Bose–Hubbard model on the square bilayer at filling 1/2

Each site of the infinite square bilayer (one layer directly above the other) holds any number of bosons, n = b†b. A site has 4 in-plane bonds and 1 interlayer bond.
H = −Σ_in-plane K_ij − Σ_interlayer K_ij + Σ u_i, with K_ij = b_i†b_j + h.c. and u = 20n(n − 1).
Bound e, the lowest energy per site at mean density ⟨n⟩ = 1/2.

Bounds and percentage ranges are rounded outwards (lower ends down, upper ends up). Gaps and other percentages come from the printed numbers.

Anderson's bound writes H as a sum of overlapping cluster Hamiltonians h, each at least its lowest level. Single bonds need no chemical potential here. Each h conserves N = Σ n, so small N can be diagonalized (levels at or near the minimum are rounded down, to certified floors). For the tail of large N, h is bounded by a sum of one-site floors, since ±K_ij ≤ n_i + n_j.
An in-plane bond has h = −K₁₂ + 0.2(u₁ + u₂). On |1, 1⟩, |2, 0⟩ (symmetrized) it is [0, −2; −2, 8]. For N = 0…2 the lowest levels are 0, −1.0001, −0.472. For whole n the floor is 4n² − 5n ≥ 8n − 10 on each end, so h ≥ 8N − 20, which is at least 4 from N = 3 on.
An interlayer bond has the same h as an in-plane bond.
So e ≥ 2 × (−1.0001) + 1/2 × (−1.0001) ≥ −2.501.

For the star of bonds around a site, let h be 0.51u + 0.45n at the centre, plus the mean of 0.39u + 0.36n − 2K over its 4 in-plane neighbours, plus 0.1u + 0.09n − 0.5K for its interlayer neighbour. For N = 0…6 the lowest levels are 0, −0.862, −1.159, −1.2376, −1.131, −0.804, 0.134. For whole n the floor is 10.2n² − 12.25n ≥ 3n − 5.05 on the centre, 1.95n² − 2.36n ≥ 3n − 3.41 on each of 4 tips and 2n² − 2.41n ≥ 3n − 3.41 on one tip, so h ≥ 3N − 22.1, which is at least −1.1 from N = 7 on. The stars add up to H with u replaced by u + 0.9n, so e ≥ −0.45 − 1.2376 ≥ −1.688.

Trial states bound e from above. The best Gutzwiller product of one-site states that was found has probabilities P(0), P(1), … ≈ 0.504, 0.492, 0.004, <0.001, … with |⟨b⟩| = 0.56. From its unrounded amplitudes, on-site energy 0.1652 and hopping −1.5779 give e ≤ −1.412. Products of clusters of 2 sites, holding all the interlayer bonds, give −1.428. Those of 4 sites, holding 1/4 of the in-plane bonds and all the interlayer bonds, give −1.445.

In the table, a cluster's bonds first have equal weights within a class, each with its share of its ends. Then each u, n and bond gets its own weight. The chemical potential is optimized for every entry. Sectors up to the listed N are certified one by one, on symmetric states, which hold the lowest level by Perron–Frobenius. A double star is a bond and every bond that touches it. Gaps from the reweighted bounds to −1.445 are relative to T = 1.61, the size of the hopping energy in the cluster product.
clusters | sites | N ≤ | states in the largest sector | e ≥ (equal) | e ≥ (reweighted) | gap | seconds
bonds | 2, 2 | 24 | 13 | −2.501 | −2.501 | 66% | 0.2
4-rings | 4, 4 | 6 | 24 | −1.909 | −1.904 | 29% | 0.1
stars | 6 | 9 | 233 | −1.688 | −1.688 | 15% | 0.3
double stars | 10, 10 | 14 | 37649 | −1.637 | −1.616 | 11% | 24

Once averaged over the lattice's symmetries, a state has the same ⟨n⟩, ⟨u⟩ and ⟨K⟩ throughout each class, and reweighting exploits that. The optimum of the equally weighted double stars has these uncertified averages:
part | averages | its best share of the class's u or K
α: 2 sites of degree 5 | ⟨n⟩ = 0.50, ⟨u⟩ = 0.158 | 0.35
β: 6 sites of degree 1 | ⟨n⟩ = 0.50, ⟨u⟩ = 0.152 | 0.16
γ: 2 sites of degree 1 | ⟨n⟩ = 0.50, ⟨u⟩ = 0.152 | 0.05
1 in-plane bond α–α | ⟨K⟩ = 0.57 | 0.17
6 in-plane bonds α–β | ⟨K⟩ = 0.73 | 0.41
2 interlayer bonds α–γ | ⟨K⟩ = 0.75 | 0.50
δ: 2 sites of degree 5 | ⟨n⟩ = 0.50, ⟨u⟩ = 0.158 | 0.27
ε: 8 sites of degree 1 | ⟨n⟩ = 0.50, ⟨u⟩ = 0.153 | 0.17
8 in-plane bonds δ–ε | ⟨K⟩ = 0.73 | 0.42
1 interlayer bond δ–δ | ⟨K⟩ = 0.61 | 0.50
After reweighting, ⟨u⟩ = 0.156 to 0.157 on sites, ⟨K⟩ = 0.71 on in-plane bonds and ⟨K⟩ = 0.70 on interlayer bonds. Leaving the weights of n, of u or of the bonds unoptimized gives −1.617, −1.619 or −1.637. With all weights free, also making equivalent sites agree on every P(n) up to n = 4 adds nothing visible. Thus −1.616 ≤ e ≤ −1.445, and the Gutzwiller bound is too high by 2.0% to 13% of T.

With the hopping scaled by s, using reweighted stars:
s | e ≥ | Gutzwiller e ≤ | its largest |⟨b⟩|
1/4 | −0.389 | −0.322 | 0.52
1/2 | −0.801 | −0.665 | 0.53
3/4 | −1.235 | −1.028 | 0.55
5/4 | −2.158 | −1.817 | 0.58
3/2 | −2.643 | −2.241 | 0.59
2 | −3.653 | −3.142 | 0.61
As e is concave in s, the true hopping energy at s = 1 is at least (−3.653 + 1.445)/1 = −2.208 and at most (−1.445 + 0.389)/0.75 = −1.408.